Partition function of an Ising antiferromagnet on a prism over a 6-gon

Spins σ = ±1 on sites a to l have H = −ΣJσσ′ over 18 bonds.
J = −1: ab, af, ag, bc, bh, cd, ci, de, dj, ef, ek, fl, gh, gl, hi, ij, jk, kl
Bound ln Z at kT = 2.

Bounds are rounded outwards (lower ones down, upper ones up), and the gaps between them come from the printed numbers.

As a trial state, keep only the tree ag, bh, ci, dj, ef, fl, gh, gl, hi, ij, kl. Correlations multiply along it, with t = tanh(1/2) = 0.4621, so the other bonds' J⟨σσ⟩ are: ab via gh, t³; af via gl, t³; bc via hi, t³; cd via ij, t³; de via jihglf, t⁷; ek via fl, t³; jk via ihgl, t⁵. Gibbs–Bogoliubov adds (5t³ + t⁵ + t⁷)/T to 12 ln 2 + 11 ln cosh(1/2), so ln Z ≥ 9.898. Retuning the tree's correlations gives 10.236, with fl moving most, to −0.86.

If a random tree contains each bond with probability ρ, then H is the mean of tree models with couplings J/ρ, and convexity bounds ln Z from above. With the two trees
af, bc, bh, ci, de, ef, fl, gh, gl, ij, jk
ab, af, ag, bc, bh, cd, dj, ek, hi, jk, kl
equally likely, ln Z ≤ 12 ln 2 + 7 ln cosh(1) + 4 ln cosh(1/2) ≤ 11.835. Over all 8,100 spanning trees, ρ is the effective resistance: 26/45 on ag, bh, ci, dj, ek, fl; 113/180 on ab, af, bc, cd, de, ef, gh, gl, hi, ij, jk, kl. That gives 11.653.

Any n sites can hold Σρ ≤ n − 1, and within that limit the best ρ evens out |J|/ρ. The densest part is the whole graph, with Σ|J| = 18 for eleven tree bonds. So ln Z ≤ 12 ln 2 + 11 ln cosh(9/11) ≤ 11.650, whatever the signs.

Splitting Z by the relative signs of some spins merges them into one, which feels the sum of their fields. Each line bounds one branch's ln Z with its own best ρ, after any constant ΣJσσ′/T among the merged spins.
a = h: field −2b − f − 2g − i; 11 ln 2 + 2 ln cosh(1) + 8 ln cosh(7/8) ≤ 11.229
a = −h: field −f + i; 11 ln 2 + 8 ln cosh(3/4) + 2 ln cosh(1/2) ≤ 9.931
a = h = c: field −3b − d − f − 2g − 2i; 10 ln 2 + ln cosh(3/2) + 2 ln cosh(1) + 6 ln cosh(11/12) ≤ 10.886
a = h = −c: field −b + d − f − 2g; 10 ln 2 + ln cosh(1) + 6 ln cosh(5/6) + 2 ln cosh(1/2) ≤ 9.485
a = −h = c: field −b − d − f; 10 ln 2 + 6 ln cosh(3/4) + 3 ln cosh(1/2) ≤ 8.842
a = −h = −c: field b + d − f + 2i; 10 ln 2 + ln cosh(1) + 6 ln cosh(5/6) + 2 ln cosh(1/2) ≤ 9.485
a = h = c = e: field −3b − 2d − 2f − 2g − 2i − k; 9 ln 2 + ln cosh(3/2) + 7 ln cosh(15/14) ≤ 10.5183
a = h = c = −e: field −3b − 2g − 2i + k; 9 ln 2 + ln cosh(3/2) + 2 ln cosh(1) + 3 ln cosh(5/6) + 2 ln cosh(1/2) ≤ 9.1412
a = h = −c = e: field −b − 2f − 2g − k; 9 ln 2 + 4 ln cosh(1) + 4 ln cosh(1/2) ≤ 8.4540
a = h = −c = −e: field −b + 2d − 2g + k; 9 ln 2 + 2 ln cosh(1) + 3 ln cosh(5/6) + 3 ln cosh(1/2) ≤ 8.4059
a = −h = c = e: field −b − 2d − 2f − k; 9 ln 2 + 2 ln cosh(1) + 3 ln cosh(5/6) + 3 ln cosh(1/2) ≤ 8.4059
a = −h = c = −e: field −b + k; 9 ln 2 + 8 ln cosh(1/2) ≤ 7.1993
a = −h = −c = e: field b − 2f + 2i − k; 9 ln 2 + 2 ln cosh(1) + 3 ln cosh(5/6) + 3 ln cosh(1/2) ≤ 8.4059
a = −h = −c = −e: field b + 2d + 2i + k; 9 ln 2 + 4 ln cosh(1) + 4 ln cosh(1/2) ≤ 8.4540
The table sums Z over these branches and those of further splits, giving each its own retuned tree for the lower bound. The spins are picked greedily for the upper bound, in an untimed search. Gaps are relative to ln Z − 12 ln 2, which by enumeration is 2.546.
spins merged | ln Z ≥ | ln Z ≤ | gap | time
ah | 10.519 | 11.471 | 37% | 0.1 s
ahc | 10.634 | 11.370 | 29% | 0.2 s
ahce | 10.763 | 11.163 | 16% | 0.2 s
ahcej | 10.829 | 10.987 | 6.2% | 0.2 s
ahcejl | 10.863 | 10.864 | 0.039% | 0.08 s

Of six rings of 4 bonds, none is frustrated. Enumeration gives the levels −18 (×2), −12 (×24), −10 (×54), −8 (×120), … and ln Z = 10.864. Bethe's choice ρ = 1 gives 10.480, which the bounds already show to be too low. At other temperatures, without branching, ln Z is bounded as follows.
T | tree ≥ | exact | reweighted ≤
8 | 8.40 | 8.46 | 8.55
4 | 8.67 | 8.90 | 9.22
1 | 18.70 | 18.73 | 19.11
1/2 | 36.69 | 36.69 | 36.71